Effective mass along ∇z from the ground state's density, in a hexagonal lattice with space group P6₃/mcm

In the infinite continuum, H = −∇² + (∇²√ρ)/√ρ has ground state √ρ, where

ρ = 1 + 0.35 C₁ − 0.2 C₂
C₁ = cos x + cos y + cos(x − y)
C₂ = [sin(2x − y) − sin(x − 2y) − sin(x + y)] sin z

The coordinates are the phases of the reciprocal basis vectors, in which ∇² = ∂x² + ∂x∂y + ∂y² + 0.5∂z². For small k along ∇z the lowest band is φ|k|². Bound φ = m/m*, which is also a mean-field condensate's superfluid fraction at this density.

Bounds are rounded outwards (lower ones down, upper ones up). Percentages come from the printed numbers.

For periodic u, the state √ρ exp(iκ(z + u)) has energy κ²J, where J = ⟨ρ|∇(z + u)|²⟩ is a mean over the cell. The best u is exact to order κ², so φ = min J/0.5. Subdividing the cell proves 0.35 ≤ ρ ≤ 2.06, so φ ≥ 0.35. By Cauchy–Schwarz, any conserved current also gives a lower bound. A uniform one gives φ ≥ 1/⟨1/ρ⟩ ≥ 0.81, and straight streamlines (Leggett) the mean of each line's harmonic mean, φ ≥ 0.96. At fixed z, ρ averages to 1, so no u(z) improves on φ ≤ 1.

Any u has a residual r = ∇·ρ∇(z + u), and correcting it would lower J by exactly ⟨r (−∇·ρ∇)⁻¹ r⟩. Replacing ρ there by its extremes puts the minimum between J − R/0.35 and J − R/2.06, where R = ⟨r (−∇²)⁻¹ r⟩. These six waves are needed, with −∇²f = tf:

wave | t | mean square
f₁ = [sin(2x − y) − sin(x − 2y) − sin(x + y)] cos z | 3.5 | 3/4
f₂ = sin 2z | 2 | 1/2
f₃ = [cos(2x − y) + cos(x − 2y) + cos(x + y)] sin 2z | 5 | 3/4
f₄ = [sin(3x − 2y) + sin(3x − y) − sin(2x − 3y) − sin(2x + y) − sin(x − 3y) − sin(x + 2y)] cos z | 7.5 | 3/2
f₅ = [cos 3x + cos 3y + cos(3x − 3y)] sin 2z | 11 | 3/4
f₆ = [cos(4x − 2y) + cos(2x − 4y) + cos(2x + 2y)] sin 2z | 14 | 3/4

∇z·∇C₁ = 0 and ∇z·∇C₂ = 0.5 f₁. So u = 0 has r = −0.1 f₁ and R = 0.1²×(3/4)/3.5 ≈ 0.002143, giving 0.9877 ≤ φ ≤ 0.9980. Next vary u in f₁.

−∇·(C₁∇f₁) = (5/2) f₄
−∇·(C₂∇f₁) = (3/4) f₂ − (5/4) f₃ + (11/4) f₅ − (7/4) f₆

With coefficient c₁, J = 0.5 + 0.15 c₁ + 2.625 c₁². Near its minimum, u = −0.029 f₁ has J ≈ 0.497858 and
r = 0.0015 f₁ − 0.00435 f₂ + 0.00725 f₃ + 0.025375 f₄ − 0.01595 f₅ + 0.01015 f₆.
Then R ≈ 0.000165 (its largest parts being 78% from f₄, 11% from f₅ and 4.8% from f₃), so 0.99477 ≤ φ ≤ 0.99556. The best u has the symmetry of ∇z·∇ρ, and all such waves up to a cutoff give:

symmetrized waves in u | J/0.5 ≤ | φ ≥ | φ ≤ | width/(1 − φ) | time
3 with t ≤ 3.5 | 0.99571 | 0.99481 | 0.99556 | 16% | 6 ms
7 with t ≤ 7.5 | 0.99546 | 0.99526 | 0.99543 | 3.7% | 1 ms
16 with t ≤ 13.5 | 0.995407 | 0.995337 | 0.995395 | 1.3% | 2 ms
36 with t ≤ 23.5 | 0.9953821 | 0.9953780 | 0.9953814 | 0.074% | 6 ms
80 with t ≤ 40.5 | 0.99538058 | 0.99538019 | 0.99538052 | 0.0071% | 2 ms
176 with t ≤ 69 | 0.99538044 | 0.99538042 | 0.99538044 | 0.00043% | 8 ms

So 1.00464099 ≤ m*/m ≤ 1.00464102. Second order in ρ − 1 gives 1 − 0.002143/0.5, which is provably too high, by about 7.2% of 1 − φ. Along ∇x, φ lies in [0.89107, 0.89108], so that direction is heavier.

Changing the modulation gives:

ρ | second order | certified φ
1 + 0.175 C₁ − 0.1 C₂ | 0.99893 | [0.99890, 0.99891]
1 − 0.2 C₂ | 0.99571 | [0.99564, 0.99565]
1 + 0.35 C₁ | 1 | 1